Lehmann's and Ritz's bounds from two functions for a linear rotor in an axial field

(a) A linear rotor has H = L² + V with V = (1/4) cos θ − cos³θ, in units of its rotational constant. E₀ < E₁ < … are its levels among functions of θ alone. Enclose E₀ and E₁ with 2 × 2 matrices.
(b) As in (a), with V = cos θ − cos³θ.
(c) As in (a), with V = 2 cos θ − cos³θ.

Bounds, including those on roots, are rounded outwards (lower ones down, upper ones up). Percentage gaps come from the rounded numbers as printed.

(a) Here ∇²ψ = ψ″ + ψ′ cot θ, with weight sin θ. With c = cos θ ∈ [−1, 1], V = c/4 − c³.

Without V, level n is n(n + 1). Since
  V + 3/4 = −c³ + c/4 + 3/4 = (1 − c)[(c + 1/2)² + 1/2] ≥ 0
min–max gives E₂ ≥ 6 − 3/4 = 21/4.

Put K = H − 21/4, and take χ₁ = 1 and χ₂ = c. Then Kχ₁ = −c³ + c/4 − 21/4 and Kχ₂ = −c⁴ + c²/4 − 13c/4. Averaging over the normalized measure, ⟨cⁿ⁺²⟩/⟨cⁿ⟩ = (n + 1)/(n + 3) and odd moments vanish, so ⟨c²⟩ = 1/3, ⟨c⁴⟩ = 1/5, ⟨c⁶⟩ = 1/7 and ⟨c⁸⟩ = 1/9. Then
  A₁₁ = (χ₁, Kχ₁) = ⟨−c³ + c/4 − 21/4⟩ = −21/4
  A₁₂ = (χ₁, Kχ₂) = ⟨−c⁴ + c²/4 − 13c/4⟩ = −1/5 + 1/12 = −7/60
  A₂₂ = (χ₂, Kχ₂) = ⟨−c⁵ + c³/4 − 13c²/4⟩ = −13/12
  B₁₁ = (Kχ₁, Kχ₁) = ⟨c⁶ − c⁴/2 + 21c³/2 + c²/16 − 21c/8 + 441/16⟩ = 1/7 − 1/10 + 1/48 + 441/16 = 11603/420
  B₁₂ = (Kχ₁, Kχ₂) = ⟨c⁷ − c⁵/2 + 17c⁴/2 + c³/16 − 17c²/8 + 273c/16⟩ = 17/10 − 17/24 = 119/120
  B₂₂ = (Kχ₂, Kχ₂) = ⟨c⁸ − c⁶/2 + 13c⁵/2 + c⁴/16 − 13c³/8 + 169c²/16⟩ = 1/9 − 1/14 + 1/80 + 169/48 = 2251/630
and the overlaps are S = [[1, 0], [0, 1/3]]. A is negative definite, with determinant 10213/1800.

Write E = 21/4 − s. Ritz's det(A + sS) = 0 is 600s² − 5100s + 10213 = 0, with roots of at least 5.2702 and 3.2297. Lehmann's det(B + sA) = 0 is 12010488s² − 102570216s + 206865157 = 0, with roots of at most 5.2748 and 3.2654. The latter is Ritz's method for 1/K on the vectors Kχ, and gives lower bounds on E₀ and E₁, since K has no third negative level.

So −0.0248 ≤ E₀ ≤ −0.0202 and 1.9846 ≤ E₁ ≤ 2.0203, gaps of 0.23% and 1.8% of the numerical spacing. The uncertified numerical values are −0.02231 and 1.99495.

(b) With c = cos θ ∈ [−1, 1], V = c − c³.

Without V, level n is n(n + 1). Since
  V + 2/5 = −c³ + c + 2/5 = (c + 3/5)²(11/10 − c) + (1/10)(c + 1/5)² ≥ 0
min–max gives E₂ ≥ 6 − 2/5 = 28/5.

Put K = H − 28/5, and take χ₁ = 1 and χ₂ = c. Then Kχ₁ = −c³ + c − 28/5 and Kχ₂ = −c⁴ + c² − 18c/5. Averaging over the normalized measure, ⟨cⁿ⁺²⟩/⟨cⁿ⟩ = (n + 1)/(n + 3) and odd moments vanish, so ⟨c²⟩ = 1/3, ⟨c⁴⟩ = 1/5, ⟨c⁶⟩ = 1/7 and ⟨c⁸⟩ = 1/9. Then
  A₁₁ = (χ₁, Kχ₁) = ⟨−c³ + c − 28/5⟩ = −28/5
  A₁₂ = (χ₁, Kχ₂) = ⟨−c⁴ + c² − 18c/5⟩ = −1/5 + 1/3 = 2/15
  A₂₂ = (χ₂, Kχ₂) = ⟨−c⁵ + c³ − 18c²/5⟩ = −6/5
  B₁₁ = (Kχ₁, Kχ₁) = ⟨c⁶ − 2c⁴ + 56c³/5 + c² − 56c/5 + 784/25⟩ = 1/7 − 2/5 + 1/3 + 784/25 = 16504/525
  B₁₂ = (Kχ₁, Kχ₂) = ⟨c⁷ − 2c⁵ + 46c⁴/5 + c³ − 46c²/5 + 504c/25⟩ = 46/25 − 46/15 = −92/75
  B₂₂ = (Kχ₂, Kχ₂) = ⟨c⁸ − 2c⁶ + 36c⁵/5 + c⁴ − 36c³/5 + 324c²/25⟩ = 1/9 − 2/7 + 1/5 + 108/25 = 6844/1575
and the overlaps are S = [[1, 0], [0, 1/3]]. A is negative definite, with determinant 1508/225.

Write E = 28/5 − s. Ritz's det(A + sS) = 0 is 75s² − 690s + 1508 = 0, with roots of at least 5.6263 and 3.5736. Lehmann's det(B + sA) = 0 is 1385475s² − 12760860s + 27927292 = 0, with roots of at most 5.6304 and 3.5801.

So −0.0304 ≤ E₀ ≤ −0.0263 and 2.0199 ≤ E₁ ≤ 2.0264, gaps of 0.20% and 0.32% of the numerical spacing. The uncertified numerical values are −0.02822 and 2.02398.

(c) With c = cos θ ∈ [−1, 1], V = 2c − c³.

Without V, level n is n(n + 1). Since
  V + 7/6 = −c³ + 2c + 7/6 = (c + 3/4)²(3/2 − c) + (5c/16 + 31/96) ≥ 0
min–max gives E₂ ≥ 6 − 7/6 = 29/6.

Put K = H − 29/6, and take χ₁ = 1 and χ₂ = c. Then Kχ₁ = −c³ + 2c − 29/6 and Kχ₂ = −c⁴ + 2c² − 17c/6. Averaging over the normalized measure, ⟨cⁿ⁺²⟩/⟨cⁿ⟩ = (n + 1)/(n + 3) and odd moments vanish, so ⟨c²⟩ = 1/3, ⟨c⁴⟩ = 1/5, ⟨c⁶⟩ = 1/7 and ⟨c⁸⟩ = 1/9. Then
  A₁₁ = (χ₁, Kχ₁) = ⟨−c³ + 2c − 29/6⟩ = −29/6
  A₁₂ = (χ₁, Kχ₂) = ⟨−c⁴ + 2c² − 17c/6⟩ = −1/5 + 2/3 = 7/15
  A₂₂ = (χ₂, Kχ₂) = ⟨−c⁵ + 2c³ − 17c²/6⟩ = −17/18
  B₁₁ = (Kχ₁, Kχ₁) = ⟨c⁶ − 4c⁴ + 29c³/3 + 4c² − 58c/3 + 841/36⟩ = 1/7 − 4/5 + 4/3 + 841/36 = 30287/1260
  B₁₂ = (Kχ₁, Kχ₂) = ⟨c⁷ − 4c⁵ + 23c⁴/3 + 4c³ − 46c²/3 + 493c/36⟩ = 23/15 − 46/9 = −161/45
  B₂₂ = (Kχ₂, Kχ₂) = ⟨c⁸ − 4c⁶ + 17c⁵/3 + 4c⁴ − 34c³/3 + 289c²/36⟩ = 1/9 − 4/7 + 4/5 + 289/108 = 11399/3780
and the overlaps are S = [[1, 0], [0, 1/3]]. A is negative definite, with determinant 11737/2700.

Write E = 29/6 − s. Ritz's det(A + sS) = 0 is 900s² − 6900s + 11737 = 0, with roots of at least 5.1191 and 2.5475. Lehmann's det(B + sA) = 0 is 20704068s² − 161640276s + 284275321 = 0, with roots of at most 5.1315 and 2.6758.

So −0.2982 ≤ E₀ ≤ −0.2857 and 2.1575 ≤ E₁ ≤ 2.2859, gaps of 0.50% and 5.1% of the numerical spacing. The uncertified numerical values are −0.29345 and 2.20179.